Frustration among ten commuting Pauli strings on four qubits

Each site has a spin ½ with Pauli matrices X, Y, Z, and a string is a product of these. Using the relations among its commuting terms, find the lowest eigenvalue E₀ of
  (a) H = Z₁X₄ + Y₂Y₃ + Z₁Z₂X₃ − 2Y₁Y₂Z₄ − 2X₁Y₂Y₄ + 3X₁Y₃Y₄ − Y₁Y₃Z₄ + Z₂X₃X₄ − 3Z₁Y₂Y₃X₄ − X₁Z₂Z₃Z₄
  (b) H = Y₁X₄ + Y₂X₃ − 2Y₁Z₂Z₃ + 2Y₁X₂Y₃ − X₁Y₂Z₄ − X₁X₃Z₄ + 2Z₁X₃Y₄ − Z₂Z₃X₄ + 2X₂Y₃X₄ − X₁Z₂Y₃Y₄
  (c) H = X₁Y₄ − Y₂Y₃ − 2X₁Z₂X₃ − X₁X₂Z₃ − Y₁Y₂Z₄ + 2Y₁Y₃Z₄ − Z₂X₃Y₄ − X₁Y₂Y₃Y₄ − 2Y₁X₂X₃X₄ + Z₁Z₂Z₃Z₄
  (d) H = −5X₁Z₄ − 3Y₂X₃ − 4X₁X₂Z₃ − 5X₁Z₂Y₃ − 5Z₁Y₂Y₄ + 5Z₁X₃Y₄ − 5Z₂Y₃Z₄ + 4X₂Z₃Z₄ − 3Y₁X₂Y₃Y₄ − 3Z₁Z₂Z₃X₄

(a) Give each string the sign that H favours: g₁ = −Z₁X₄, g₂ = −Y₂Y₃, g₃ = −Z₁Z₂X₃, g₄ = Y₁Y₂Z₄, g₅ = X₁Y₂Y₄, g₆ = −X₁Y₃Y₄, g₇ = Y₁Y₃Z₄, g₈ = −Z₂X₃X₄, g₉ = Z₁Y₂Y₃X₄, g₁₀ = X₁Z₂Z₃Z₄. With the projectors uₖ = (1 − gₖ)/2,
  H = −16 + 2u₁ + 2u₂ + 2u₃ + 4u₄ + 4u₅ + 6u₆ + 2u₇ + 2u₈ + 6u₉ + 2u₁₀.

Where a product is −1, at least one factor is −1. Among the frustrated products are
  g₁g₃g₈ = (Z₂X₃X₄)(−Z₂X₃X₄) = −1, so u₁ + u₃ + u₈ ≥ 1
  g₁g₆g₇ = (−Y₁Y₃Z₄)(Y₁Y₃Z₄) = −1, so u₁ + u₆ + u₇ ≥ 1
  g₃g₇g₁₀ = (−X₁Z₂Z₃Z₄)(X₁Z₂Z₃Z₄) = −1, so u₃ + u₇ + u₁₀ ≥ 1
  g₆g₈g₁₀ = (−X₁Z₂Z₃Z₄)(X₁Z₂Z₃Z₄) = −1, so u₆ + u₈ + u₁₀ ≥ 1
With weights 1, 1, 1 and 1 they add up to 2u₁ + 2u₃ + 2u₆ + 2u₇ + 2u₈ + 2u₁₀ ≥ 4. No coefficient exceeds H's, so E₀ ≥ −16 + 4 = −12.

The strings g₁, g₂, g₃ and g₄ are independent, so some state has g₁ = g₂ = g₃ = g₄ = 1. In it
  g₅ = g₁g₄ = 1
  g₆ = g₁g₂g₄ = 1
  g₇ = −g₂g₄ = −1
  g₈ = −g₁g₃ = −1
  g₉ = g₁g₂ = 1
  g₁₀ = g₂g₃g₄ = 1
It pays for g₇ and g₈, and has energy −16 + 2 + 2 = −12. The bounds meet, so E₀ = −12.

(b) Let g₁ = −Y₁X₄, g₂ = −Y₂X₃, g₃ = Y₁Z₂Z₃, g₄ = −Y₁X₂Y₃, g₅ = X₁Y₂Z₄, g₆ = X₁X₃Z₄, g₇ = −Z₁X₃Y₄, g₈ = Z₂Z₃X₄, g₉ = −X₂Y₃X₄, g₁₀ = X₁Z₂Y₃Y₄. Then
  H = −14 + 2u₁ + 2u₂ + 4u₃ + 4u₄ + 2u₅ + 2u₆ + 4u₇ + 2u₈ + 4u₉ + 2u₁₀.

Among the frustrated products are
  g₁g₃g₈ = (−Z₂Z₃X₄)(Z₂Z₃X₄) = −1, so u₁ + u₃ + u₈ ≥ 1
  g₂g₅g₆ = (−X₁X₃Z₄)(X₁X₃Z₄) = −1, so u₂ + u₅ + u₆ ≥ 1
With weights 2 and 2 they add up to 2u₁ + 2u₂ + 2u₃ + 2u₅ + 2u₆ + 2u₈ ≥ 4, so E₀ ≥ −14 + 4 = −10.

The strings g₁, g₂, g₃ and g₅ are independent, so some state has g₁ = g₅ = −1, g₂ = g₃ = 1. In it
  g₄ = g₂g₃ = 1
  g₆ = −g₂g₅ = 1
  g₇ = g₁g₂g₅ = 1
  g₈ = −g₁g₃ = 1
  g₉ = −g₁g₂g₃ = 1
  g₁₀ = g₁g₂g₃g₅ = 1
It pays for g₁ and g₅, and has energy −14 + 2 + 2 = −10. The bounds meet, so E₀ = −10.

(c) Let g₁ = −X₁Y₄, g₂ = Y₂Y₃, g₃ = X₁Z₂X₃, g₄ = X₁X₂Z₃, g₅ = Y₁Y₂Z₄, g₆ = −Y₁Y₃Z₄, g₇ = Z₂X₃Y₄, g₈ = X₁Y₂Y₃Y₄, g₉ = Y₁X₂X₃X₄, g₁₀ = −Z₁Z₂Z₃Z₄. Then
  H = −13 + 2u₁ + 2u₂ + 4u₃ + 2u₄ + 2u₅ + 4u₆ + 2u₇ + 2u₈ + 4u₉ + 2u₁₀.

Among the frustrated products are
  g₁g₃g₇ = (−Z₂X₃Y₄)(Z₂X₃Y₄) = −1, so u₁ + u₃ + u₇ ≥ 1
  g₂g₅g₆ = (Y₁Y₃Z₄)(−Y₁Y₃Z₄) = −1, so u₂ + u₅ + u₆ ≥ 1
  g₃g₆g₁₀ = (Z₁Z₂Z₃Z₄)(−Z₁Z₂Z₃Z₄) = −1, so u₃ + u₆ + u₁₀ ≥ 1
With weights 2, 2 and 2 they add up to 2u₁ + 2u₂ + 4u₃ + 2u₅ + 4u₆ + 2u₇ + 2u₁₀ ≥ 6, so E₀ ≥ −13 + 6 = −7.

The strings g₁, g₂, g₃ and g₅ are independent, so some state has g₁ = g₅ = 1, g₂ = g₃ = −1. In it
  g₄ = g₂g₃ = 1
  g₆ = −g₂g₅ = 1
  g₇ = −g₁g₃ = 1
  g₈ = −g₁g₂ = 1
  g₉ = −g₁g₃g₅ = 1
  g₁₀ = g₂g₃g₅ = 1
It pays for g₂ and g₃, and has energy −13 + 2 + 4 = −7. The bounds meet, so E₀ = −7.

(d) Let g₁ = X₁Z₄, g₂ = Y₂X₃, g₃ = X₁X₂Z₃, g₄ = X₁Z₂Y₃, g₅ = Z₁Y₂Y₄, g₆ = −Z₁X₃Y₄, g₇ = Z₂Y₃Z₄, g₈ = −X₂Z₃Z₄, g₉ = Y₁X₂Y₃Y₄, g₁₀ = Z₁Z₂Z₃X₄. Then
  H = −42 + 10u₁ + 6u₂ + 8u₃ + 10u₄ + 10u₅ + 10u₆ + 10u₇ + 8u₈ + 6u₉ + 6u₁₀.

Among the frustrated products are
  g₂g₃g₄ = (−X₁Z₂Y₃)(X₁Z₂Y₃) = −1, so u₂ + u₃ + u₄ ≥ 1
  g₃g₆g₉ = (−Y₁X₂Y₃Y₄)(Y₁X₂Y₃Y₄) = −1, so u₃ + u₆ + u₉ ≥ 1
  g₄g₅g₉ = (−Y₁X₂Y₃Y₄)(Y₁X₂Y₃Y₄) = −1, so u₄ + u₅ + u₉ ≥ 1
  g₅g₈g₁₀ = (−Z₁Z₂Z₃X₄)(Z₁Z₂Z₃X₄) = −1, so u₅ + u₈ + u₁₀ ≥ 1
With weights 6, 2, 4 and 6 they add up to 6u₂ + 8u₃ + 10u₄ + 10u₅ + 2u₆ + 6u₈ + 6u₉ + 6u₁₀ ≥ 18, so E₀ ≥ −42 + 18 = −24.

The strings g₁, g₂, g₃ and g₅ are independent, so some state has g₁ = g₂ = 1, g₃ = g₅ = −1. In it
  g₄ = −g₂g₃ = 1
  g₆ = −g₂g₅ = 1
  g₇ = −g₁g₂g₃ = 1
  g₈ = −g₁g₃ = 1
  g₉ = g₂g₃g₅ = 1
  g₁₀ = g₁g₃g₅ = 1
It pays for g₃ and g₅, and has energy −42 + 8 + 10 = −24. The bounds meet, so E₀ = −24.